Antiferromagnetic spin-1 bosons on the zigzag chain at filling 1/2

Each site of the infinite zigzag chain (short bonds join i to i + 1, and long bonds i to i + 2) holds any number of spin-1 bosons, with Cartesian components a, b, c, total number n and total spin S. A site has 2 short bonds and 2 long bonds.
H = −Σ_short K_ij − ½ Σ_long K_ij + Σ u_i, with K_ij = a_i†a_j + b_i†b_j + c_i†c_j + h.c. and u = (3/2)n(n − 1) + ¾(S² − 2n).
Bound e, the lowest energy per site at mean density ⟨n⟩ = 1/2.

Bounds and percentage ranges are rounded outwards (lower ends down, upper ends up). Gaps and other percentages come from the printed numbers.

Anderson's bound writes H as a sum of overlapping cluster Hamiltonians h, each at least its lowest level. A chemical potential handles the density: replacing u by v = u + 3n shifts e by 1.5. Each h conserves N = Σ n, so small N can be diagonalized (levels at or near the minimum are rounded down, to certified floors). For the tail of large N, h is bounded by a sum of one-site floors, since ±K_ij ≤ n_i + n_j, and S² ≥ 0 gives u ≥ −3n + (3/2)n².
A short bond has h = −K₁₂ + (1/3)(v₁ + v₂). For N = 0…3 the lowest levels are 0, −0.0001, −0.0001, 0.812. For whole n the floor is 0.5n² − n ≥ 0.6n − 1.2 on each end, so h ≥ 0.6N − 2.4, which is at least 0 from N = 4 on.
A long bond has 1/2 times the h of a short bond.
So e ≥ −1.5 − 0.0001 − 0.0001 ≥ −1.501.

Trial states bound e from above. The best Gutzwiller product of one-site states that was found has probabilities P(0), P(1), … ≈ 0.570, 0.363, 0.063, 0.004, <0.001, … with a condensate amplitude of 0.69. From its unrounded amplitudes, on-site energy 0.131 and hopping −1.408 give e ≤ −1.277. Products of clusters of 2 sites, holding 1/2 of the short bonds, give −1.286. Matrix-product states of bond dimension 2, 4 and 8 give −1.309, −1.338 and −1.346.

In the table, a cluster's bonds first have equal weights within a class, each with its share of its ends. Then each u, n and bond gets its own weight. The chemical potential is optimized for every entry. Sectors up to the listed N are certified one by one, on symmetric states, which hold the lowest level by Perron–Frobenius. Gaps from the reweighted bounds to −1.346 are relative to T = 1.42, the size of the hopping energy in the matrix-product state.
clusters | sites | N ≤ | states in the largest sector | e ≥ (equal) | e ≥ (reweighted) | gap | seconds
bonds | 2, 2 | 11 | 2184 | −1.501 | −1.501 | 11% | 0.6
pairs of adjacent bonds of one class | 3, 3 | 7 | 3312 | −1.501 | −1.501 | 11% | 0.5
triangles | 3 | 7 | 3312 | −1.501 | −1.501 | 11% | 0.3
two triangles on one bond | 4 | 8 | 37854 | −1.501 | −1.501 | 11% | 3

For the bonds, leaving the weights of n or of u unoptimized gives −1.501 or −1.501. With all weights free, also making equivalent sites agree on every P(n) up to n = 4 adds nothing visible. Thus −1.501 ≤ e ≤ −1.346, and the Gutzwiller bound is too high by 4.8% to 16% of T.

With the hopping scaled by s, using reweighted bonds:
s | e ≥ | Gutzwiller e ≤
1/4 | −0.376 | −0.279
1/2 | −0.751 | −0.594
3/4 | −1.126 | −0.929
5/4 | −1.876 | −1.632
3/2 | −2.251 | −1.992
2 | −3.001 | −2.721
As e is concave in s, the true hopping energy at s = 1 is at least (−3.001 + 1.346)/1 = −1.655 and at most (−1.346 + 0.376)/0.75 < −1.293.